Is there a gap in a weighted Fredkin chain?

Each site of an infinite chain has the states |u⟩, |d⟩, and H = Σhᵢ, where hᵢ acts on 3 consecutive sites as P₁ + P₂ + P₃, with orthogonal projectors on
P₁: |udu⟩ − |uud⟩
P₂: 2|dud⟩ − 3|udd⟩
P₃: |uuu⟩
Bound Δ, the infimum of the positive spectrum over all finite defects and domain walls between zero-energy states.

All bounds are rounded outwards (lower ones down, upper ones up). The percentage width comes from the printed bounds, as does the percentage after “at least”, which is rounded down.

The moves conserve the count N(d). Up to period 3, the repeating pattern on which no term acts is d.

Upper bounds. H maps a finite defect in such patterns only to other shapes and positions of it, and any positive level among these is at least Δ (z is the Bloch phase per step, tried at ±1). A search of hundreds of defects for low levels gave this example:
- …ddd u ddd… only hops, in steps of 1. On it 13H = 13 − 6z − 6z⁻¹. At z = 1 this is 1/13.

On 4 sites, h₁+h₂ splits the strings on which it acts into connected classes:
uuuu: 2
uuud uudu uduu: [[3,−1,0], [−1,2,−1], [0,−1,1]]/2, characteristic polynomial (x − 1)(4x² − 8x + 1), eigenvalues (2 − √3)/2, 1, (2 + √3)/2
uudd udud: [[31,−25], [−25,21]]/26, characteristic polynomial 26x² − 52x + 1, eigenvalues (26 − 5√26)/26, (26 + 5√26)/26
uddu duud dudu: [[18,0,−12], [0,13,−13], [−12,−13,21]]/26, characteristic polynomial x(13x² − 26x + 11), eigenvalues 0, (13 − √26)/13, (13 + √26)/13
uddd dudd ddud: [[9,−6,0], [−6,13,−6], [0,−6,4]]/13, eigenvalues 0, 7/13, 19/13
duuu: 1

On 5 sites, h₁+h₂+h₃ has these lowest classes:
uuudd uudud uuddu uduud ududu: [[57,−25,0,0,0], [−25,34,0,−13,0], [0,0,31,0,−25], [0,−13,0,26,−13], [0,0,−25,−13,34]]/26, characteristic polynomial 2704x⁵ − 18928x⁴ + 45500x³ − 43420x² + 14201x − 827, eigenvalues 0.0735, 0.502, 1.25, 2.32, …
uuddd ududd uddud duudd dudud: [[31,−25,0,0,0], [−25,39,−12,0,0], [0,−12,26,0,−12], [0,0,0,31,−25], [0,0,−12,−25,29]]/26, eigenvalues 0.0158, 0.312, 1.06, 2.17, …
udduu duuud duudu duduu: [[18,0,0,−12], [0,39,−13,0], [0,−13,26,−13], [−12,0,−13,21]]/26, characteristic polynomial 52x⁴ − 208x³ + 265x² − 114x + 9, eigenvalues 0.101, 0.692, 1.31, 1.90
udddu duddu dduud ddudu: [[18,−12,0,0], [−12,26,0,−12], [0,0,13,−13], [0,−12,−13,21]]/26, characteristic polynomial x(x − 1)(169x² − 338x + 107), eigenvalues 0, (13 − √62)/13, 1, (13 + √62)/13
udddd duddd ddudd dddud: [[9,−6,0,0], [−6,13,−6,0], [0,−6,13,−6], [0,0,−6,4]]/13, characteristic polynomial x(x − 1)(169x² − 338x + 97), eigenvalues 0, (13 − 6√2)/13, 1, (13 + 6√2)/13

Lower bounds. Let εₘ be the least nonzero level of m consecutive terms with open ends. Terms more than 2 apart commute, so their products are ≥ 0, and ‖h‖ ≤ 1. Squaring the block and adding its translates, as Knabe did, then gives Δ ≥ (mεₘ − 2²)/(m − 2), which no length below makes positive. More flexibly, a semidefinite program makes Σᵢⱼhᵢhⱼ/(m − |i − j|) − γΣhᵢ/m + Y⊗1 − 1⊗Y ≥ 0 on the block, where Y acts on the excited states of m − 1 terms, within each class of strings that they connect. Over all translates Y cancels and only distant products are missing, so H² ≥ γH and Δ ≥ γ.
m | largest matrix | εₘ ≥ | in the class of | unknowns in Y | γ | seconds
3 | 5 | 0.0158 | uuddd | 17 | fails (≈ −0.47) | 0.03
4 | 9 | 0.0142 | uudddd | 65 | 0.0328 | 0.08
5 | 14 | 0.0134 | uuddddd | 219 | 0.0769230 | 0.1
6 | 28 | 0.0131 | uudddddd | – | not run | 0.03
7 | 48 | 0.0129 | uuddddddd | – | not run | 0.04
8 | 90 | 0.0129 | uudddddddd | – | not run | 0.1
9 | 165 | 0.0128 | uuddddddddd | – | not run | 0.2

What mattered at m = 5. Each version of that inequality is limited by a worst block state (uncertified), whose products at distance 0, 1, … add up to about the best γ, in units of its energy. With Y = 0 it has 1, 4, 55, 30, 10% of its energy on successive terms, whereas Y forces equal shares.
version | % of its energy in the leading parts of h | products by distance | γ
Y = 0 | P₁: 57, P₃: 24, P₂: 19 | 1.000, −0.812, −0.502, 0.015, 0.001 | none
no products beyond distance 2 | P₁: 57, P₂: 33, P₃: 10 | 1.000, −0.610, −0.525 | none
full | P₂: 100 | 1.0000, −0.9231, ≈0, ≈0, ≈0 | 0.0769230

So 0.0769230 ≤ Δ ≤ 1/13, a width of under 0.001% of the upper bound. The level ε₉ ≤ 0.0129, with ≈0, ≈0, <1, <1, 1, 3, 11, 48, 37% of its energy on successive terms, lies at least 83% below Δ: the ends put it inside the bulk gap.